Temple and Schur bounds for Fe₃ as a sulfide-bridged linear trimer

Sites 1, 3 are Fe²⁺ (s = 2); site 2 is Fe³⁺ (s = 5/2). H = Σ J Sᵢ·Sⱼ over 3 bonds (model values, cm⁻¹):
J = 200 on 2–3
J = 170 on 1–2
J = 130 on 1–3
Bound E(S), the lowest energy of total spin S, and find the ground state's spin.

Bounds are rounded outwards (lower ones down, upper ones up), and the squared elements w and the terms of Schur's sum are rounded up. Errors and differences come from the printed numbers.

With S(…) summing spins, H is H₀ = 130 S₁·S₃ + 170 S(1,3)·S₂ plus V = 30 S₂·S₃. If S(1,3) has spin a, H₀ has Kambe's levels ε = −20 a(a+1) + 85 S(S+1) − 1523.75. Also 30 S₂·S₃ ≥ −30×2×(5/2 + 1) = −210.

By Weyl, a sector's nth level is at least its nth ε − 210; ρ is this bound for n = 2. Its first Kambe state has ⟨H⟩ = η ≥ E, where each bond of V adds J × projection factors × the dot product of the groups it joins. V's squared elements w to other states follow from 6j symbols, and only nonzero ones are listed. Temple gives E ≥ η − Σw/(ρ − η) if η < ρ. The Schur complement gives E ≥ L if L < ρ and Σ w/(ε − 210 − L) ≤ η − L.

S = 3/2, 4 multiplets: a = 4 at ε = −1605, 3 at −1445, 2 at −1325, 1 at −1245.
  η = −1605 + 30×(1/2)×(−25/2) = −1792.5, and ρ = −1655.
  To a = 3 at −1445: w = 30²×135/112 < 1085
  Temple: E ≥ −1792.5 − 1085/137.5 ≥ −1800.40.
  Schur: L = −1799.99 works, as 1085/144.99 ≤ 7.484 ≤ 7.49.

S = 1/2, 2 multiplets: a = 3 at ε = −1700, 2 at −1580.
  η = −1700 + 30×(1/2)×(−10) = −1850, and ρ = −1790.
  To a = 2 at −1580: w = 30²×1 = 900
  Temple: E ≥ −1850 − 900/60 ≥ −1865.00.
  Schur: L = −1862.43 works, as 900/72.43 ≤ 12.426 ≤ 12.43.

Diagonalization certifies −1797.5141 ≤ E(3/2) ≤ −1797.5140. Errors from that upper end, relative to η − E ≈ −1792.5 + 1797.514 = 5.014, with Schur and Ritz keeping the lowest Kambe states exactly:
  Weyl: ≥ −1815 (349%)
  Temple: ≥ −1800.40 (58%)
  1 state: ≥ −1799.99 (49%), ≤ −1792.5 (100%)
  2 states: ≥ −1797.604 (1.8%), ≤ −1797.32 (3.9%)
  3 states: ≥ −1797.5165 (0.050%), ≤ −1797.5091 (0.098%)
Second-order perturbation theory, −1792.5 − 1085/160 ≈ −1799.28, is too low by 35% of η − E.

For other spins Weyl gives E(5/2) ≥ −1390 from a = 4, E(7/2) ≥ −795 from a = 4, E(9/2) ≥ −30 from a = 4, and no less for the rest. So S = 1/2 is lowest, by between −1797.5141 + 1850 = 52.4859 and −1797.514 + 1862.43 = 64.916 cm⁻¹.